SU(2) electrons at fillings 1/5, 4/5 and 4/3 of a Landau level that is 90% n = 1 and 10% n = 0, above a metal gate

Electrons with two degenerate flavours on the infinite plane are confined to a Landau level that is 90% n = 1 and 10% n = 0, with ν particles per flux quantum. Lengths are in magnetic lengths ℓ, and energies in e²/ℓ. A metal plane at distance 0.8 gives each charge an opposite image. The pair potential is v(r) = 1/r − 1/√(r² + 2.56), with transform v̂(k) = 2π(1 − exp(−1.6k))/k. The level's form factor is F = 1 − (9/20)x, with x = k². We bound ε, the least interaction energy per particle less the uniform mean field, over all flavour states, in this projected model.

Bounds are rounded outwards: lower ones and their terms down, and upper ones (the trial states' energies) up. Gaps and percentages come from the printed numbers.

The guiding centres Rⱼ have a structure factor s = ⟨|Σⱼ exp(ik·Rⱼ)|²⟩/N ≥ 0, averaged over angles and without the mean density's peak. Write x = k² and [f] = ∫s f exp(−x/2) dx. A particle has on average aₘ = 2ν − 2(−1)ᵐ + [Lₘ] ≥ 0 partners of relative angular momentum m, with Laguerre's Lₘ(x). Swapping a pair's flavours gives −(−1)ᵐ, so the SU(2) generators' structure factor, also nonnegative, has moments [Lₘ]′ = 3 − (3/2)aₘ for even m and −3 + (1/2)aₘ for odd m. Pairs of holes can't be negative in number either, so aₘ ≥ 12 − 12/ν for odd m and 4 − 4/ν for even m. With U = (1 − (9/20)x)² v̂/(4π), ε = ε₀ + [U]/2, where ε₀ = −½∫U exp(−x/2) dx = −0.24630, rounded down. Since s ≥ 0, any W ≤ U has [W] ≤ [U], and any Y ≥ 0 has [Y] ≥ 0. A certificate is a W whose moment the constraints bound from below. Interval arithmetic proves each inequality for all x > 0.

ν = 1/5.
W = 0.157L₀ + 0.055L₁ + 0.095L₂ + 0.017L₃ = 0.324 − 0.296x + 0.146x²/2 − 0.017x³/6 ≤ U

x | 0.5 | 1 | 1.8 | 4 | 7.6 | 10 | 15
U | 0.2877 | 0.1207 | 0.0119 | 0.1535 | 1.049 | 1.925 | 4.260
W | 0.1939 | 0.0982 | 0.0112 | 0.1267 | 1.047 | 1.831 | 2.747

So [W] = 0.36 − 0.648ν + 0.157a₀ + 0.055a₁ + 0.095a₂ + 0.017a₃, and ε ≥ −0.24630 + 0.11520 = −0.13110.

ν = 4/5.
W = 0.0551L₀ + 0.0588L₂ + 0.003L₃ = 0.1169 − 0.1266x + 0.0678x²/2 − 0.003x³/6 ≤ U

x | 0.5 | 1 | 2.5 | 4 | 7 | 10 | 15 | 20.4
U | 0.2877 | 0.1207 | 0.0045 | 0.1535 | 0.8609 | 1.925 | 4.260 | 7.402
W | 0.0620 | 0.0237 | 0.0045 | 0.1209 | 0.7203 | 1.741 | 4.158 | 7.397

So [W] = 0.2218 − 0.2338ν + 0.0551a₀ + 0.0588a₂ + 0.003a₃, and ε ≥ −0.24630 + 0.01738 = −0.22892.

ν = 4/3.
W = 0.05935L₀ + 0.0649L₂ + 0.0046L₃ = 0.12885 − 0.1436x + 0.0787x²/2 − 0.0046x³/6 ≤ U
Y = 0.0001L₀ ≥ 0

x | 0.5 | 1 | 2 | 2.7 | 4 | 7 | 10 | 14.8
U | 0.2877 | 0.1207 | 0.0032 | 0.0131 | 0.1535 | 0.8609 | 1.925 | 4.155
W | 0.0668 | 0.0238 | −0.0071 | 0.0129 | 0.1350 | 0.7888 | 1.861 | 4.137
Y | 0.0001 | 0.0001 | 0.0001 | 0.0001 | 0.0001 | 0.0001 | 0.0001 | 0.0001

So [W] − [Y]′ = 0.0336 + 0.0595(a₀ − 1) + 0.0649(a₂ − 1) + 0.0046(a₃ − 3), and ε ≥ −0.24630 + 0.01680 = −0.22950.

Upper bounds come from Hartree–Fock states with full flavours and one partly filled. Uniform occupation f of a flavour gives its particles fε₀. One crystal that converged poorly is left out.

State | ν = 1/5 | ν = 4/5 | ν = 4/3
uniform occupation | −0.0492 | −0.1970 | −0.2052
stripes | −0.0964 (period 4.9) | −0.2088 (period 4.9) | −0.2172 (period 4.6)
triangular Wigner crystal | −0.1120 | −0.2127 (of holes) | −0.2194
triangular crystal of 2-particle bubbles | −0.0694 | −0.2020 (of holes) | −0.2162

Optimized lower bounds follow, first from the pair constraints up to a given m, and last with one group of them left out.

Constraints | ν = 1/5 | ν = 4/5 | ν = 4/3 | Time
s ≥ 0 alone | −0.2463 | −0.2463 | −0.2463 | –
m ≤ 1 | −0.2463 | −0.2463 | −0.2463 | 0.06 s
m ≤ 3 | −0.1305 | −0.2289 | −0.2294 | 0.08 s
m ≤ 5 | −0.1215 | −0.2268 | −0.2293 | 0.09 s
m ≤ 7 | −0.1204 | −0.2268 | −0.2292 | 0.1 s
m ≤ 11 | −0.1204 | −0.2266 | −0.2290 | 0.2 s
m ≤ 15 | −0.1203 | −0.2266 | −0.2288 | 0.3 s
m ≤ 19 | −0.1202 | −0.2264 | −0.2287 | 0.4 s
m ≤ 19 without aₘ ≥ 0 | −0.2463 | −0.2463 | −0.2287 | –
m ≤ 19 without the flavour channel | −0.1202 | −0.2266 | −0.2293 | –
m ≤ 19 without hole pairs | – | – | −0.2463 | –

With gaps relative to the best trial energy:
At ν = 1/5, −0.1202 ≤ ε ≤ −0.1120 (7.3%); at maximal polarization, the pair constraints of the one partly filled flavour give ε ≥ −0.1201.
At ν = 4/5, −0.2264 ≤ ε ≤ −0.2127 (6.4%); at maximal polarization, the pair constraints of the one partly filled flavour give ε ≥ −0.2148.
At ν = 4/3, −0.2287 ≤ ε ≤ −0.2194 (4.2%); at maximal polarization, the pair constraints of the one partly filled flavour give ε ≥ −0.2257.

The first amplitudes at the relaxations' optima are uncertified, and 0 means under 0.0005.

m | 0 | 1 | 2 | 3 | 4 | 5 | 6 | 7
pseudopotential Vₘ | 0.257 | 0.124 | 0.151 | 0.0582 | 0.0329 | 0.0215 | 0.0153 | 0.0116
ν = 1/5: aₘ with pair constraints | 0 | 0 | 0 | 0 | 0 | 0 | 0 | 0
in the best trial state | 0 | 0.01 | 0 | 0.17 | 0 | 0.71 | 0 | 1.38
ν = 4/5: aₘ with pair constraints | 0 | 2.91 | 0 | 1.31 | 4.07 | 0.46 | 0.21 | 4.59
in the best trial state | 0 | 3.00 | 0 | 3.04 | 0 | 3.18 | 0 | 3.35
ν = 4/3: aₘ with pair constraints | 1.00 | 4.07 | 1.00 | 3.16 | 3.06 | 3.76 | 1.00 | 4.39